How a Zeeman field on C2 polarizes the rest of 1,4-dichlorobenzene

1,4-Dichlorobenzene, C₆H₄Cl₂, has the SMILES Clc1ccc(Cl)cc1, whose order numbers its heavy atoms. It is held planar, with these (y, z) in Å and their images under y → −y and z → −z: Cl1 (0, −3.11), C2 (0, −1.39), C3 (−1.21, −0.70). Hydrogens lie on the outer bisectors, with C–H = 1.09 Å. Ĥ is the Coulomb Hamiltonian of 10 π electrons (64 more are frozen) in 8 orbitals: π₁² π₂² π₃² π₄² π₅² of Hartree–Fock (RHF) in cc-pVDZ, and the 3 virtual π combinations closest to the STO-3G space. Its rounded integrals define a finite-basis problem, not the continuum one. Energies are in Eh, with totals counted from E(RHF) = −1148.560 Eh. The Fock levels are π₁ −0.568 (17% each on C2 and C5), π₂ −0.518 (37% each on Cl1 and Cl6), π₃ −0.454 (36% each on Cl1 and Cl6), π₄ −0.364, π₅ −0.335 (23% each on C2 and C5), π₆ 0.204 (32% each on C2 and C5), π₇ 0.209 and π₈ 0.431. Percentages are uncertified weights of orbitals on atoms and, below, of vectors in excitations i → a of the RHF determinant (only the largest are listed).

ψ is the lowest of 320 ¹Ag states (in D₂h), with energy E₀. Let O_b be the π spin S_z on atom b, in Löwdin-orthogonalized projections of the valence STO-3G functions. Adding −εO_a to Ĥ, where a is C2, changes ⟨O_b⟩ by εR_b to first order. Bound R_b, first when b is C3. Bounds are rounded outwards. Widths are taken from the printed bounds; other table entries, intermediate steps and diagnostics use unrounded values.

As an exception, the self-response's ratio to the uncoupled one comes from the printed numbers. Its range is rounded outwards.

R_b = 2⟨f|K⁻¹|g⟩, where K = Ĥ − E₀, and f and g are O_aψ and O_bψ, both triplets. An untimed diagonalization, then verified, supplies ψ and the gap in K ⪰ Δ for each symmetry in which f has a part:
symmetry | states | lowest state | Δ | f consists of | ‖f‖ | ‖g‖ | ⟨f, g⟩
³Ag | 360 | 25% π₅ → π₈ | 0.318 | 43% π₁ → π₆ and 30% π₅ → π₈ | 0.2551 | 0.1267 | −0.031
³B₁u | 384 | 46% π₅ → π₆ | 0.185 | 50% π₅ → π₆ and 22% π₂ → π₆ | 0.3034 | 0.2677 | −0.047

For any x and y, with residuals r = f − Kx and s = g − Ky, J = ⟨f, y⟩ + ⟨x, s⟩ is off by ⟨r|K⁻¹|s⟩. As ‖2K⁻¹ − 1/Δ‖ ≤ 1/Δ, R_b lies in 2J + (⟨r, s⟩ ± ‖r‖‖s‖)/Δ, summed over symmetries (Barnsley–Robinson). With x = y = 0 this is (−0.03103 ± 0.2551×0.1267)/0.318 + (−0.04696 ± 0.3034×0.2677)/0.185 ≈ [−0.90, 0.19]. Taking x = f/ω, with f's mean excitation energy ω = 0.379 and 0.266, and y likewise, gives −0.5720 + (−0.002480 ± 0.07806×0.03473)/0.318 + (−0.01979 ± 0.1733×0.1494)/0.185 ≈ [−0.84, −0.53]. Later rows make J stationary in larger spaces: the span of O_cψ over all atoms c, or excitations of the determinant. Widths are relative to the uncertified R_b = −0.667.
x and y | dimension | ms | 2J | centre shift | ± | R_b | relative width | R_a
x = y = 0 | 0 | 1 | 0 | −0.351 | 0.541 | [−0.90, 0.19] | 163% | [0.00, 1.41]
x ∝ f, y ∝ g | 2 | 2 | −0.572 | −0.115 | 0.149 | [−0.84, −0.53] | 46% | [1.03, 1.40]
span of all O_cψ | 5 | 2 | −0.582 | −0.118 | 0.131 | [−0.84, −0.56] | 42% | [1.08, 1.37]
singles | 9 | 3 | −0.485 | −0.35 | 0.497 | [−1.34, −0.33] | 151% | [0.85, 2.03]
up to doubles | 74 | 2 | −0.49 | −0.367 | 0.458 | [−1.32, −0.39] | 139% | [0.94, 1.99]
up to triples | 296 | 3 | −0.6612 | −0.0261 | 0.0406 | [−0.728, −0.646] | 12% | [1.17, 1.28]
up to quadruples | 576 | 4 | −0.6624 | −0.0229 | 0.0246 | [−0.710, −0.660] | 7.5% | [1.183, 1.235]
up to quintuples | 723 | 6 | −0.6671355 | −0.0000274 | 0.0000278 | [−0.667191, −0.667135] | 0.0084% | [1.18875, 1.18886]

The 5 vectors made from the correlated ψ give an interval 3.3 times narrower than the 74 excitations of the determinant.

For all atoms, beside the uncertified sum over uncoupled RHF orbitals:
b | bonds from C2 | ⟨f, g⟩ | uncoupled | x ∝ f, y ∝ g | span of all O_cψ | up to quintuples | first of all the trial spaces to fix the sign
C2 | 0 | 0.1571 | 0.356 | [1.03, 1.40] | [1.08, 1.37] | [1.18875, 1.18886] | x ∝ f, y ∝ g
Cl1 | 1 | −0.0043 | −0.004 | [−0.002, 0.036] | [0.011, 0.040] | [0.024001, 0.024034] | span of all O_cψ
C3, C8 | 1 | −0.0780 | −0.142 | [−0.84, −0.53] | [−0.84, −0.56] | [−0.667191, −0.667135] | x ∝ f, y ∝ g
C4, C7 | 2 | 0.0159 | 0.005 | [0.17, 0.48] | [0.20, 0.47] | [0.304125, 0.304182] | x ∝ f, y ∝ g
C5 | 3 | −0.0270 | −0.071 | [−0.68, −0.30] | [−0.64, −0.35] | [−0.45793, −0.45782] | x ∝ f, y ∝ g
Cl6 | 4 | −0.0017 | −0.007 | [−0.043, −0.005] | [−0.045, −0.016] | [−0.028941, −0.028909] | x ∝ f, y ∝ g

Alternation of the sign with the number of bonds provably fails at Cl1 and Cl6. The uncoupled estimate has the wrong sign at Cl1. By the best bounds on R_a, the self-response is 3.33 to 3.34 times the uncoupled one.